A one-dimensional cluster A₂BC with contact forces

The real line holds two bosons A of mass 2, one particle B of mass 9 and one particle C of mass 2. H = Σpᵢ²/2mᵢ + Σgᵢⱼδ(xᵢ − xⱼ) over six pairs (ħ = 1), where g(AA) = −2, g(AB) = −2, g(AC) = −3 and g(BC) = 2. Is A₂BC stable, and where is the bottom E of its spectrum?

Decimal bounds, including those on the margin of stability, are rounded outwards (lower ones down, upper ones up). Percentages come from the printed bounds.

A pair of reduced mass μ has the cusp exp(−κ|x|), with κ = −μg: κ(AA) = 2 × 1 = 2, κ(AB) = 2 × 18/11 = 36/11, κ(AC) = 3 × 1 = 3 and κ(BC) = −2 × 18/11 = −36/11. So A₂ is bound at −½ × 2 × 2 = −2, AB is bound at −½ × 36/11 × 2 = −36/11 and AC is bound at −½ × 3 × 3 = −9/2.

Hall–Post: the internal kinetic energy is the sum of the pairs' relative ones with weights (mᵢ + mⱼ)/15, and each weight divides that pair's energy. Dropping the BC repulsion leaves E ≥ −2/(4/15) − 2 × (36/11)/(11/15) − 2 × (9/2)/(4/15) = −24285/484 ≥ −50.1757.

Barta: E is at least the least Hψ/ψ of any positive ψ. The product ψ of the six cusps cancels every δ, and decays in each gap at the rate a = Σκ of the pairs spanning it. With vᵢ = −∂ᵢ ln ψ/mᵢ, the six orderings up to reflection have
ordering | a | v | Hψ/ψ = −Σ½mv² | probability, rounded to sum to 1
AABC | 91/11, 138/11, 30/11 | −91/22, −47/22, 12/11, 15/11 | −8281/484 − 2209/484 − 648/121 − 225/121 = −6991/242 | 0.0735
AACB | 91/11, 138/11, 36/11 | −91/22, −47/22, 51/11, 4/11 | −8281/484 − 2209/484 − 2601/121 − 72/121 = −10591/242 | 0.0613
ABAC | 91/11, 5, 30/11 | −91/22, 4/11, 25/22, 15/11 | −8281/484 − 72/121 − 625/484 − 225/121 = −5047/242 | 0.1844
ABCA | 91/11, 5, 91/11 | −91/22, 4/11, −18/11, 91/22 | −8281/484 − 72/121 − 324/121 − 8281/484 = −9073/242 | 0.0608
ACAB | 91/11, 5, 36/11 | −91/22, 18/11, 19/22, 4/11 | −8281/484 − 324/121 − 361/484 − 72/121 = −5113/242 | 0.1537
BAAC | 36/11, 5, 30/11 | −4/11, −19/22, 25/22, 15/11 | −72/121 − 361/484 − 625/484 − 225/121 = −1087/242 | 0.4663
The least value, in AACB, proves E ≥ −10591/242 ≥ −43.7645. The probabilities go as 1/Πa, and averaging with their unrounded values gives E ≤ −16.2732.

The v need not be a gradient. Squaring ∂ᵢ + mᵢvᵢ proves E ≥ −max Σ½mv² whenever the separation speeds of two neighbours, before and after their exchange, add up to at least −2g: 4 for AA, 4 for AB, 6 for AC and −4 for BC. The optimum rounds to this, with v reversed and negated in mirror images.
ordering | v | Σ½mv²
AABC | −3.72, −1.72, 1.09, 0.54 | 22.43485
AACB | −2.98, −0.98, 3.54, 0.09 | 22.40885
ABAC | −3.69, −0.05, 1.14, 2.74 | 22.43455
ABCA | −3.32, 0.45, −1.55, 2.85 | 22.45865
ACAB | −4.17, −0.77, 0.71, 0.94 | 22.4621
BAAC | −1.02, −0.66, 1.34, 3.94 | 22.4366
In ABAC, for instance, AB has 3.64 + 0.36 = 4 with BAAC, BA has 1.19 + 2.81 = 4 with AABC and AC has 1.6 + 4.4 = 6 with ABCA. Hence E ≥ −22.4621.

For an upper bound, let the rate in a gap depend freely on the two groups that it separates: a = 7.5 for A–ABC, 5.9 for B–A₂C, 5.1 for C–A₂B, 11.6 for A₂–BC and 7.2 for AB–AC.
ordering | probability, rounded to sum to 1 | v | Σ½mv² | contacts Σga
AABC | 0.1248 | −3.75, −2.05, 13/18, 2.55 | 27.11 | −15 − 23.2 + 10.2 = −28
AACB | 0.1079 | −3.75, −2.05, 2.85, 59/90 | 28.32 | −15 − 34.8 + 11.8 = −38
ABAC | 0.2011 | −3.75, 1/30, 1.05, 2.55 | 21.67 | −15 − 14.4 − 15.3 = −44.7
ABCA | 0.1368 | −3.75, 1/30, −0.15, 3.75 | 28.15 | −15 + 14.4 − 22.5 = −23.1
ACAB | 0.1738 | −3.75, 0.15, 0.65, 59/90 | 16.44 | −22.5 − 21.6 − 11.8 = −55.9
BAAC | 0.2556 | −59/90, −0.65, 1.05, 2.55 | 9.961 | −11.8 − 14.4 − 15.3 = −41.5
The unrounded entries give E ≤ −20.0156, and sums of 3, 8 and 24 such functions, with identical particles told apart and then symmetrized, give −20.4697, −20.6418 and −20.7045 (1.5 s).

Against E ≤ −20.7045, relative gaps are 142% for Hall–Post, 111% for Barta and 8.4% for the unrounded v, whose bound is −22.4387 (20 ms). Dropping the BC repulsion lowers that to −26.388. Uncertified, the optimum's multipliers (and the trial state) give probability 0.193 (0.216) to ABAC, 0.155 (0.215) to BAAC and 0.146 (0.170) to ACAB, the trial state's three likeliest orderings, while ⟨δ⟩ is 3.74 (3.66) for AA, 4.16 (4.08) for AB, 3.72 (3.61) for AC and 0.78 (1.93) for BC.

The same bound on the fragments gives thresholds of at least −14.4148 for B + A₂C, at least −11.4288 for C + A₂B, −171/22 for AB + AC, at least −7.6484 for A + ABC and −2 for A₂ + BC. So A₂BC is stable, by at least 6.2897, or about 30% of |E|.